Li₄H¹²⁺ as a trigonal bipyramid: a lower bound from the local energy, built term by term

An electron moves around these fixed nuclei, with positions (x, y, z) in bohr:
  1: charge 1 at (0.72, 0, 0)
  2: charge 3 at (−0.15, 0.5, 0)
  3: charge 3 at (−0.15, −0.5, 0)
  4: charge 3 at (0.14, 0, 0.82)
  5: charge 3 at (0.14, 0, −0.82)
E is the ground-state energy. In atomic units, without the constant repulsion between the nuclei, H = −∇²/2 + V, where V is the sum over the nuclei of −(charge)/(distance from the nucleus). Write Δ for ∇².
A variational calculation with many Gaussians gives E ≈ −16.08 (computed). The task is to prove a lower bound without a basis set.

Terms that are alike share a coefficient, and are written as sums:
  Σ is over all the nuclei
  Σ_A is over nucleus 1
  Σ_B is over nuclei 2 and 3
  Σ_C is over nuclei 4 and 5
  Σ_K is over the pairs (1, 2) and (1, 3), 1.0 apart
  Σ_N is over the pairs (2, 4), (2, 5), (3, 4) and (3, 5), 1.0 apart
  Σ_T is over the triple (1, 2, 3)
Inside a sum, a, b and d are the electron's distances from the first, second and third nucleus. So |∇a| = 1 and Δa = 2/a, and c = ∇a·∇b is the cosine of the angle between the directions to the two nuclei. Also r² = x² + y² + z².

The local energy of φ = exp(−S) is
  W = Hφ/φ = V + ΔS/2 − |∇S|²/2.
For any state ψ, integration by parts gives ⟨ψ|H − W|ψ⟩ = ∫|∇ψ − ψ∇φ/φ|²/2 ≥ 0, so E ≥ inf W (Barta's inequality). Here S must be finite inside the region. It may have cusps, but no kink across a surface, which would add a delta function to W. W is concave in the coefficients of S, so optimizing them is a convex problem with one constraint for each configuration, and only a few constraints are active. Adding a multiple of f to S changes W at the rate Δf/2 − ∇S·∇f. It can raise the best bound by at most its coefficient times the sum of these rates, weighted by the active constraints' Lagrange multipliers. Limits are for ε → 0⁺. Where W diverges, the constraint is that its leading coefficient is not negative, and the rates are those of that coefficient. The rates use the printed coefficients. Multipliers and optimized values are only computed. The multipliers add up to 1, apart from those where W diverges, and negligible ones are left out. “Proved” means that W ≥ the bound was verified for all configurations by interval arithmetic on boxes, with 1/r as a coordinate far away, and with each pole bounded through its coefficient. Proved bounds are rounded down, and the gaps and their percentages come from the bounds and E as printed.

Start with S = α Σ_A(a) + β Σ_B(a) + γ Σ_C(a), a product of orbitals on all the nuclei. W's poles at the nuclei must not be negative, so α ≥ 1, β ≥ 3 and γ ≥ 3. But far away all the ∇a are parallel, so |∇S|² tends to at least 169, and the best bound is only −169/2. S needs each cusp only near its own nucleus.

Each new term comes from a scan of simple ones, with additive constants sized from the variational calculation. Every candidate in turn is added, with all the coefficients roughly optimized, and one is picked by how close its bound comes to the computed E, with a penalty for a long formula. The other candidates shown are sampled afterwards, favouring those that gain, but leaving out any that beat it or nearly tie. Pairs of the candidates shown are tried too, though some may be skipped. A pair is kept only if it looks clearly better than those tried that include the term picked and have no tiny coefficient. The search also tries dropping a term that it added earlier, or changing any additive constant in it. These tries are reported only when they are adopted.

Round 1. About 330 candidates are tried for a term δf, including these:
  f = ln(0.1 Σ_A(exp(−2.5a)) + Σ_B(exp(−2.5a)) + Σ_C(exp(−2.5a))).
  f = Σ_C(1/(0.05 + a²)), Δf = Σ_C(8a²/(0.05 + a²)³ − 6/(0.05 + a²)²).
  f = Σ_K(1/(0.5 + ab)), Δf = Σ_K(−2a/(b(0.5 + ab)²) − 2b/(a(0.5 + ab)²) − 2c/(0.5 + ab)² + 2a²/(0.5 + ab)³ + 2b²/(0.5 + ab)³ + 4abc/(0.5 + ab)³).
  f = Σ_A(ln(1 + a)), Δf = Σ_A(2/(a(1 + a)) − 1/(1 + a)²).
  f = Σ_K(a/(0.5 + b)), Δf = Σ_K(2/(a(0.5 + b)) − 2a/(b(0.5 + b)²) − 2c/(0.5 + b)² + 2a/(0.5 + b)³).
  f = Σ_T(ln(a² + b² + d²)).
With all the coefficients optimized again:
  f | best δ | bound
  ln(0.1 Σ_A(exp(−2.5a)) + Σ_B(exp(−2.5a)) + Σ_C(exp(−2.5a))) | −1.4 | −16.7
  Σ_C(1/(0.05 + a²)) | no gain (meaning under about 1% of what is left to gain)
  Σ_K(1/(0.5 + ab)) | −2.0 | −24.4
  Σ_A(ln(1 + a)) | 5.6 | −53.9
  Σ_K(a/(0.5 + b)) | −2.1 | −24.7
  Σ_T(ln(a² + b² + d²)) | no gain
Keep ln(0.1 Σ_A(exp(−2.5a)) + Σ_B(exp(−2.5a)) + Σ_C(exp(−2.5a))), so that S = α Σ_A(a) + β Σ_B(a) + γ Σ_C(a) + δ ln(0.1 Σ_A(exp(−2.5a)) + Σ_B(exp(−2.5a)) + Σ_C(exp(−2.5a))).
With δ = −1.44, γ = −0.02, β = 0.4 and α = 0.3, E ≥ −16.75 is proved, which leaves a gap of 0.67 to the computed E.
At the optimum, the active constraints are:
  (1) (0.16, 0, 0), 0.56 from nucleus 1: multiplier 0.47
  (2) (−0.31, 0.68, 0), 0.24 from nucleus 2: multiplier 0.33
  (3) (−0.34, 0, 0.27), 0.60 from nuclei 2 and 3: multiplier 0.17
  (4) (0.14, 0, 0.87), 0.050 from nucleus 4: multiplier 0.03

Round 2. About 320 candidates are tried for a term ηf, including these:
  f = ln(30 Σ_A(exp(−2.5a)) + Σ_B(exp(−2.5a)) + Σ_C(exp(−2.5a))).
  f = ln(Σ(a)), for which, with m for the sum, ∇m = Σ((1)∇a), Δm = Σ(2/a) and Δf = Δm/m − |∇m|²/m².
  f = √(0.5 + r²), Δf = 3/√(0.5 + r²) − r²/((0.5 + r²)√(0.5 + r²)).
  f = Σ_N(1/(a² + b²)), Δf = Σ_N(−12/(a² + b²)² + 8a²/(a² + b²)³ + 8b²/(a² + b²)³ + 16abc/(a² + b²)³).
  f = Σ_N(ln(0.5 + (a − b)²)), Δf = Σ_N(4(a − b)/(a(0.5 + (a − b)²)) − 4(a − b)/(b(0.5 + (a − b)²)) + 4(1 − c)/(0.5 + (a − b)²) + 8(a − b)²(c − 1)/(0.5 + (a − b)²)²).
With all the coefficients optimized again:
  f | rates at (1), (2), (3), (4) | weighted sum | best η | bound
  ln(30 Σ_A(exp(−2.5a)) + Σ_B(exp(−2.5a)) + Σ_C(exp(−2.5a))) | −6.4, 6.3, 2.9, −5.6 | −0.60 | −0.15 | −16.69
  ln(Σ(a)) | 2.22, −2.57, −0.334, 0.339 | 0.15 | 0.31 | −16.71
  √(0.5 + r²) | 1.8, −1.9, 0.45, −2.3 | 0.23 | 1.5 | −16.54
  Σ_N(1/(a² + b²)) | −4.4, 13, 2.3, 14 | 3.0 | 0.0057 | −16.73
  Σ_N(ln(0.5 + (a − b)²)) | 12, −3.0, 4.7, −52 | 3.9 | 0.052 | −16.62
Keep √(0.5 + r²), so that S = α Σ_A(a) + β Σ_B(a) + γ Σ_C(a) + δ ln(0.1 Σ_A(exp(−2.5a)) + Σ_B(exp(−2.5a)) + Σ_C(exp(−2.5a))) + η√(0.5 + r²).
With η = 1.5, δ = −1.58, γ = −0.326, β = −0.1 and α = 0.15, E ≥ −16.57 is proved, which leaves a gap of 0.49.
At the optimum, the active constraints are:
  (1) (−0.3, 0, 0.33), 0.62 from nuclei 2 and 3: multiplier 0.43
  (2) (0.47, 0.21, 0), 0.33 from nucleus 1: multiplier 0.24
  (3) (−0.16, 0.45, 0.35), 0.35 from nucleus 2: multiplier 0.21
  (4) (−0.2, 0.63, 0), 0.14 from nucleus 2: multiplier 0.12
  (5) (0.14 + ε, 0, 0.82), on nucleus 4: εW → γ − 2.11δ − 3 (to three digits), multiplier 0.32

Round 3. About 320 candidates are tried for a term ζf, including these:
  f = Σ_K(ln(a + b)), Δf = Σ_K(2/(a(a + b)) + 2/(b(a + b)) − 2(1 + c)/(a + b)²).
  f = ln(0.03 Σ_A(exp(−4a)) + Σ_B(exp(−4a)) + Σ_C(exp(−4a))).
  f = Σ_N(1/(a + b)), Δf = Σ_N(−2/(a(a + b)²) − 2/(b(a + b)²) + 4(1 + c)/(a + b)³).
  f = ln(Σ_A(exp(−1.5a)) + 2 Σ_B(exp(−1.5a)) + Σ_C(exp(−1.5a))).
With all the coefficients optimized again:
  f | rates at (1), (2), (3), (4), (5) | weighted sum | best ζ | bound
  Σ_K(ln(a + b)) | −1.7, 5.9, −2.2, −3.8, 0 | −0.23 | no gain
  ln(0.03 Σ_A(exp(−4a)) + Σ_B(exp(−4a)) + Σ_C(exp(−4a))) | 3.9, 5.4, 1.7, −10, −3.9 | 0.88 | 0.066 | −16.51
  Σ_N(1/(a + b)) | 0.58, 2.8, 0.66, 4.8, −2.0 | 1.0 | 0.034 | −16.51
  ln(Σ_A(exp(−1.5a)) + 2 Σ_B(exp(−1.5a)) + Σ_C(exp(−1.5a))) | 0.25, −0.30, 0.40, −1.2, −0.68 | −0.24 | −2.4 | −16.37
Keep ln(Σ_A(exp(−1.5a)) + 2 Σ_B(exp(−1.5a)) + Σ_C(exp(−1.5a))), so that S = α Σ_A(a) + β Σ_B(a) + γ Σ_C(a) + δ ln(0.1 Σ_A(exp(−2.5a)) + Σ_B(exp(−2.5a)) + Σ_C(exp(−2.5a))) + η√(0.5 + r²) + ζ ln(Σ_A(exp(−1.5a)) + 2 Σ_B(exp(−1.5a)) + Σ_C(exp(−1.5a))).
With ζ = −2.4, η = 2.4, δ = −0.87, γ = −0.4, β = −1.04 and α = −0.36, E ≥ −16.39 is proved, which leaves a gap of 0.31.

Round 4. About 310 candidates are tried for a term κf, including these:
  f = Σ_K(ln(a + b)).
  f = ln(Σ(exp(−3a))), for which, with m for the sum, ∇m = Σ((−3 exp(−3a))∇a), Δm = Σ((9 − 6/a) exp(−3a)) and Δf = Δm/m − |∇m|²/m².
  f = Σ_B(1/(0.05 + a²)), Δf = Σ_B(8a²/(0.05 + a²)³ − 6/(0.05 + a²)²).
  f = Σ_B(1/(0.5 + a²)), Δf = Σ_B(8a²/(0.5 + a²)³ − 6/(0.5 + a²)²).
With all the coefficients optimized again:
  f | best κ | bound
  Σ_K(ln(a + b)) | −0.060 | −16.349
  ln(Σ(exp(−3a))) | 0.24 | −16.288
  Σ_B(1/(0.05 + a²)) | 0.00057 | −16.362
  Σ_B(1/(0.5 + a²)) | no gain
Keep ln(Σ(exp(−3a))), so that S = α Σ_A(a) + β Σ_B(a) + γ Σ_C(a) + δ ln(0.1 Σ_A(exp(−2.5a)) + Σ_B(exp(−2.5a)) + Σ_C(exp(−2.5a))) + η√(0.5 + r²) + ζ ln(Σ_A(exp(−1.5a)) + 2 Σ_B(exp(−1.5a)) + Σ_C(exp(−1.5a))) + κ ln(Σ(exp(−3a))).
With κ = 0.24, ζ = −2.8, η = 2.7, δ = −1.1, γ = −0.52, β = −1.263 and α = −0.41, E ≥ −16.3 is proved, which leaves a gap of 0.22.

So far, S = −0.41 Σ_A(a) − 1.263 Σ_B(a) − 0.52 Σ_C(a) − 1.1 ln(0.1 Σ_A(exp(−2.5a)) + Σ_B(exp(−2.5a)) + Σ_C(exp(−2.5a))) + 2.7√(0.5 + r²) − 2.8 ln(Σ_A(exp(−1.5a)) + 2 Σ_B(exp(−1.5a)) + Σ_C(exp(−1.5a))) + 0.24 ln(Σ(exp(−3a)))
gives E ≥ −16.3. The gap is 1.4% of the binding energy, −E.

The search went further. Those steps are left out, as each gained little or was not proved, but they did lead to a better bound. The best one proved is E ≥ −16.269, which leaves a gap of 0.19, and comes from
  S = −0.457 Σ_A(a) − 1.252 Σ_B(a) − 0.19 Σ_C(a) − 1.047 ln(0.1 Σ_A(exp(−2.5a)) + Σ_B(exp(−2.5a)) + Σ_C(exp(−2.5a))) + 2.5√(0.5 + r²) − 2.8 ln(Σ_A(exp(−1.5a)) + 2 Σ_B(exp(−1.5a)) + Σ_C(exp(−1.5a))) + 0.2 ln(Σ(exp(−3a))) − 0.4 Σ_C(ln(1 + a)).